Jaynes–Cummings–Hubbard model on the kagome lattice at filling 1

Each site of the infinite kagome lattice (corner-sharing triangles) holds any number of photons a, and one two-level atom with lowering operator σ, so that n = a†a + σ†σ counts excitations. A site has 4 neighbours.
H = −Σ_⟨ij⟩ K_ij + Σ u_i, with K_ij = a_i†a_j + h.c. and u = −5σ†σ − 10(a†σ + σ†a).
Bound e, the lowest energy per site at mean density ⟨n⟩ = 1.

Bounds and percentage ranges are rounded outwards (lower ends down, upper ends up), and the tail's coefficients down. Gaps and other percentages come from the printed numbers.

Anderson's bound writes H as a sum of overlapping cluster Hamiltonians h, each at least its lowest level. A chemical potential handles the density: replacing u by v = u + 9n shifts e by 9. Each h conserves N = Σ n, so small N can be diagonalized (levels at or near the minimum are rounded down, to certified floors). For the tail of large N, h is bounded by a sum of one-site floors, since ±K_ij ≤ n_i + n_j, and a tangent to the lower polariton, −5/2 − √(25/4 + 100n), gives u ≥ −245/24 − (10/3)n.
A bond has h = −K₁₂ + ¼(v₁ + v₂). On |σ, σ⟩, |a, σ⟩, |a, a⟩, |aσ, 0⟩, |a², 0⟩ (symmetrized) it is [2, −(5/2)√2, 0, 0, 0; −(5/2)√2, 13/4, −(5/2)√2, −1, 0; 0, −(5/2)√2, 9/2, 0, −2; 0, −1, 0, 13/4, −(5/2)√2; 0, 0, −2, −(5/2)√2, 9/2]. For N = 0…6 the lowest levels are 0, −1.378, −2.3349, −2.312, −2.061, −1.679, −1.207. For whole n the floor is (5/12)n − 245/96 ≥ 0.41n − 245/96 on each end, so h ≥ 0.41N − 245/48, which is at least −2.2342 from N = 7 on. So e ≥ −9 + 2 × (−2.3349) ≥ −13.670.

For the star of bonds around a site, let h be 0.62u + 6.45n at the centre, plus the mean of 0.38u + 4.69n − 2K over its 4 neighbours. For N = 0…7 the lowest levels are 0, −1.649, −1.897, −2.072, −2.1688, −2.167, −1.926, −1.591, and none is below −1.195 from there to N = 22. For whole n the floor is (143/60)n − 6.3292 ≥ 0.35n − 6.3292 on the centre and 0.35583n − 931/960 ≥ 0.35n − 931/960 on each of 4 tips, so h ≥ 0.35N − 10.209, which is at least −2.159 from N = 23 on. The stars add up to H with u replaced by u + 11.14n, so e ≥ −11.14 − 2.1688 ≥ −13.309.

Trial states bound e from above. The best Gutzwiller product of one-site states that was found has probabilities P(0), P(1), … ≈ 0.121, 0.765, 0.108, 0.006, <0.001, … with |⟨a⟩| = 0.58 and |⟨σ⟩| = 0.38. From its unrounded amplitudes, on-site energy −11.7073 and hopping −1.3415 give e ≤ −13.048. Products of clusters of 2 sites, holding 1/4 of the bonds, give −13.066. Those of 3 sites, holding 1/2 of the bonds, give −13.092.

In the table, a cluster's bonds first have equal weights within a class, each with its share of its ends. Then each u, n and bond gets its own weight. The chemical potential is optimized for every entry. Sectors up to the listed N are certified one by one, on symmetric states, which hold the lowest level by Perron–Frobenius. A star's rim is the bonds among its tips. Gaps from the reweighted bounds to −13.092 are relative to T = 1.29, the size of the hopping energy in the cluster product.
clusters | sites | N ≤ | states in the largest sector | e ≥ (equal) | e ≥ (reweighted) | gap | seconds
bonds | 2 | 18 | 37 | −13.670 | −13.670 | 45% | 0.06
pairs of adjacent bonds | 3 | 11 | 254 | −13.493 | −13.475 | 30% | 0.4
triangles | 3 | 11 | 92 | −13.468 | −13.468 | 29% | 0.09
stars | 5 | 22 | 17006 | −13.325 | −13.307 | 17% | 4
stars with their rims | 5 | 22 | 43209 | −13.347 | −13.307 | 17% | 15

Once averaged over the lattice's symmetries, a state has the same ⟨n⟩, ⟨u⟩ and ⟨K⟩ throughout each class, and reweighting exploits that. The optimum of the equally weighted stars with their rims has these uncertified averages:
part | averages | its best share of the class's u or K
α: 1 site of degree 4 | ⟨n⟩ = 1.00, ⟨u⟩ = −11.95 | 0.61
β: 4 sites of degree 2 | ⟨n⟩ = 1.00, ⟨u⟩ = −12.09 | 0.39
4 bonds α–β | ⟨K⟩ = 0.63 | 0.99
2 bonds β–β | ⟨K⟩ = 0.69 | 0.01
After reweighting, ⟨u⟩ = −11.98 on sites and ⟨K⟩ = 0.66 on bonds. Leaving the weights of n, of u or of the bonds unoptimized gives −13.339, −13.344 or −13.344. With all weights free, also making equivalent sites agree on every P(n) up to n = 4 gives −13.304. At the reweighted optimum (−13.307) the 5-site cluster has N = 5, and P(n) ≈ 0.090, 0.823, 0.084, 0.003, <0.001, … on a site of degree 4, against 0.110, 0.785, 0.100, 0.005, <0.001, … in the cluster product. Thus −13.304 ≤ e ≤ −13.092, and the Gutzwiller bound is too high by 3.4% to 20% of T.

With the hopping scaled by s, using reweighted triangles:
s | e ≥ | Gutzwiller e ≤
1/4 | −12.841 | −12.807
1/2 | −12.951 | −12.807
3/4 | −13.158 | −12.819
5/4 | −13.874 | −13.453
3/2 | −14.359 | −13.958
2 | −15.504 | −15.151
As e is concave in s, the true hopping energy at s = 1 is at least (−15.504 + 13.092)/1 = −2.412 and at most (−13.092 + 12.841)/0.75 < −0.334.